Onsager's lower bound for Lr⁵⁺

The lawrencium ion Lr⁵⁺ has 98 electrons and a fixed nucleus, with H = Σᵢ(−½∇ᵢ² − 103/rᵢ) + W (continuum, nonrelativistic, atomic units), where W sums 1/rᵢⱼ over 4753 pairs. Bound its lowest energy E by replacing W with a one-electron potential.

Bounds are rounded outwards (lower ones down, upper ones up). Gaps and percentages come from the printed numbers.

The Hartree–Fock determinant [Xe] 4f¹⁴ 5d¹⁰ 5f¹⁴ 6s² 6p⁴ ³P gives E ≤ −33552. Its repulsion, 12349, is a spherical Hartree energy of 12868 less X = 519 for exchange and self-interaction. Dropping W leaves hydrogenic shells with 2, 8, 18, 32 and 38 electrons, so E ≥ −103²(2/2 + 8/8 + 18/18 + 32/32 + 38/50) ≥ −50499.

Smear each electron into a unit cloud ∝ exp(−|x − xᵢ|²/s²). By Newton's theorem two clouds repel by at most 1/rᵢⱼ, and the 98 clouds minus any screening charge σ have positive Coulomb energy, a square that we drop. If σ is a sum of Gaussians with charges q and radii a,

W ≥ Σᵢu(rᵢ) − D,  u(r) = Σq erf(r/√(a² + s²))/r − 1/(√(2π)s),  D = ΣΣqq′/√(π(a² + a′²)).

The electrons are now independent, so E is at least the sum of the 98 lowest levels of −½∇² − 103/r + u, less D. One Gaussian, with q = 74.4, a = 0.2 and s = 0.052, makes u = 74.4 erf(r/√0.042704)/r − 1/(0.052√(2π)) and D = 74.4²/(0.2√(2π)) ≤ 11041.45. Sturm counts bound the levels from below, per electron: 1s² −4906.83, 2s² −939.67, 2p⁶ −936.28, 3s² −245.73, 3p⁶ −239.51, 3d¹⁰ −226.32, 4s² −75.65, 4p⁶ −70.35, 4d¹⁰ −58.95, 5s² −40.83, 4f¹⁴ −39.71, 5p⁶ −38.67, 5d¹⁰ −34.39, 5f¹⁴ −27.97, 6s² −27.61, 6p⁴ −26.55, so E ≥ −24431.82 − 11041.45 ≥ −35474.

Mean radii run from 0.015 to 1.5, so let each electron take, at each r, the allowed s that makes u largest. Each row refits the parameters (the first four rows start from the later ones), and its gap is measured from −33552.

Gaussians in σ | total charge | allowed widths | E ≥ | gap | gap/X | seconds
1 | 74.4 | 0.052 | −35474 | 1922 | 3.70 | 0.5
5 | 98.2 | 0.041 | −34685 | 1133 | 2.18 | 0.7
6 | 98.1 | 0.024, 0.089 | −34275 | 723 | 1.39 | 0.8
6 | 98 | 0.019, 0.05, 0.15 | −34166 | 614 | 1.18 | 1
1 | 73.4 | all | −35132 | 1580 | 3.04 | 0.4
2 | 88.4 | all | −34220 | 668 | 1.29 | 0.5
3 | 95.6 | all | −34079 | 527 | 1.02 | 1
4 | 96.5 | all | −34060 | 508 | 0.979 | 2
5 | 97 | all | −34058 | 506 | 0.975 | 2
6 | 97.8 | all | −34056 | 504 | 0.971 | 2

Of the first row's gap, more Gaussians alone remove 41%, free widths alone 18%, and both 74%.

With the single width 0.041, (q, a) = (5, 0.047), (13.7, 0.086), (33.7, 0.21), (32.1, 0.57), (13.7, 1.2) gives D ≤ 12220.37 and, per electron, the lower bounds 1s² −4811.66, 2s² −875.67, 2p⁶ −864.04, 3s² −232.27, 3p⁶ −222.16, 3d¹⁰ −199.26, 4s² −68.77, 4p⁶ −63.38, 4d¹⁰ −52.13, 4f¹⁴ −35.30, 5s² −23.58, 5p⁶ −21.29, 5d¹⁰ −16.92, 6s² −12.71, 6p⁶ −12.06, 5f¹² −11.63, so E ≥ −22463.76 − 12220.37 ≥ −34685.

The last row's (q, a) = (1.4, 0.013), (5, 0.036), (13, 0.086), (32.3, 0.21), (34, 0.56), (12.1, 1.1) gives D ≤ 12794.78 (the unrounded sum of self-energies near 60.1, 277, 784, 1982, 824, 53.1 and cross terms near 206, 236, 243, 95.9, 17.4, 787, 855, 342, 62.0, 2088, 880, 161, 2072, 394, 376). At a few radii, with one term for each Gaussian and the smeared electron's self-energy last, adding the terms as rounded:

r | best s | u(r) | screened charge 103 − ru
0.01 | 0.010 | 86 + 147 + 169 + 173 + 68 + 12 − 40 = 615 | 96.9
0.03 | 0.016 | 45 + 120 + 161 + 172 + 68 + 12 − 25 = 553 | 86.4
0.1 | 0.034 | 14.0 + 49.8 + 113.6 + 159.5 + 67.7 + 12.4 − 11.7 = 405.3 | 62.5
0.3 | 0.082 | 4.7 + 16.7 + 43.3 + 101.2 + 61.9 + 12.1 − 4.9 = 235.0 | 32.5
1 | 0.29 | 1.40 + 5.00 + 13.00 + 32.30 + 33.15 + 9.51 − 1.38 = 92.98 | 10.0
3 | 1.2 | 0.47 + 1.67 + 4.33 + 10.76 + 11.32 + 4.00 − 0.33 = 32.22 | 6.3

Its lowest levels, beside those of the bare nucleus:

subshell | electrons | −103²/2n² | level ≥ | running sum
1s | 2 | −5305 | −4703.55 | −9407.10
2s | 2 | −1326 | −841.96 | −11091.02
2p | 6 | −1326 | −819.89 | −16010.36
3s | 2 | −589 | −223.63 | −16457.62
3p | 6 | −589 | −212.10 | −17730.22
3d | 10 | −589 | −189.96 | −19629.82
4s | 2 | −332 | −62.23 | −19754.28
4p | 6 | −332 | −56.58 | −20093.76
4d | 10 | −332 | −45.80 | −20551.76
4f | 14 | −332 | −30.61 | −20980.30
5s | 2 | −212 | −15.93 | −21012.16
5p | 6 | −212 | −13.53 | −21093.34
5d | 10 | −212 | −9.19 | −21185.24
6s | 2 | −147 | −4.25 | −21193.74
5f | 14 | −212 | −3.82 | −21247.22
6p | 4 | −147 | −3.50 | −21261.22

So E ≥ −21261.22 − 12794.78 ≥ −34056, and the gap of 504 is 1.5% of the upper bound's size and 4.1% of the repulsion. Deleting each Gaussian in turn, without refitting, costs 61, 369, 1231, 3099, 1095 and 61.

Evaluating each step in the determinant splits the gap (uncertified):

source | first row | last row
smearing | 729 | 218
square: clouds about their spherical mean | 433 | 281
square: that mean minus σ | 646 | 2
the rest: orbital relaxation, mesh and rounding | 114 | 3

The hole energy, u minus the potential of σ, stands in for exchange. Per electron:

orbital | ⟨r⟩ | s there | exchange | hole energy | ratio
1s | 0.015 | 0.012 | −36.4 | −55.5 | 1.5
2s | 0.061 | 0.025 | −15.4 | −26.7 | 1.7
2p | 0.051 | 0.022 | −15.3 | −29.6 | 1.9
3s | 0.15 | 0.046 | −8.09 | −14.6 | 1.8
3p | 0.14 | 0.044 | −7.96 | −15.4 | 1.9
3d | 0.12 | 0.039 | −7.84 | −16.3 | 2.1
4s | 0.31 | 0.085 | −4.43 | −8.07 | 1.8
4p | 0.31 | 0.085 | −4.27 | −8.22 | 1.9
4d | 0.31 | 0.085 | −4.02 | −8.32 | 2.1
4f | 0.29 | 0.079 | −3.65 | −8.37 | 2.3
5s | 0.63 | 0.17 | −2.21 | −4.14 | 1.9
5p | 0.66 | 0.18 | −2.06 | −4.04 | 2.0
5d | 0.71 | 0.20 | −1.76 | −3.74 | 2.1
5f | 0.89 | 0.25 | −1.20 | −2.94 | 2.5
6s | 1.4 | 0.45 | −0.680 | −1.60 | 2.4
6p | 1.5 | 0.49 | −0.590 | −1.44 | 2.4

Summed over the determinant's electrons, hole energies overshoot exchange by 38, 108, 142, 140, 60 and 5.2 in shells n = 1, 2, 3, 4, 5 and 6. The gap is 162 times the 6p orbital's binding energy, 3.12, far too coarse for ionization energies.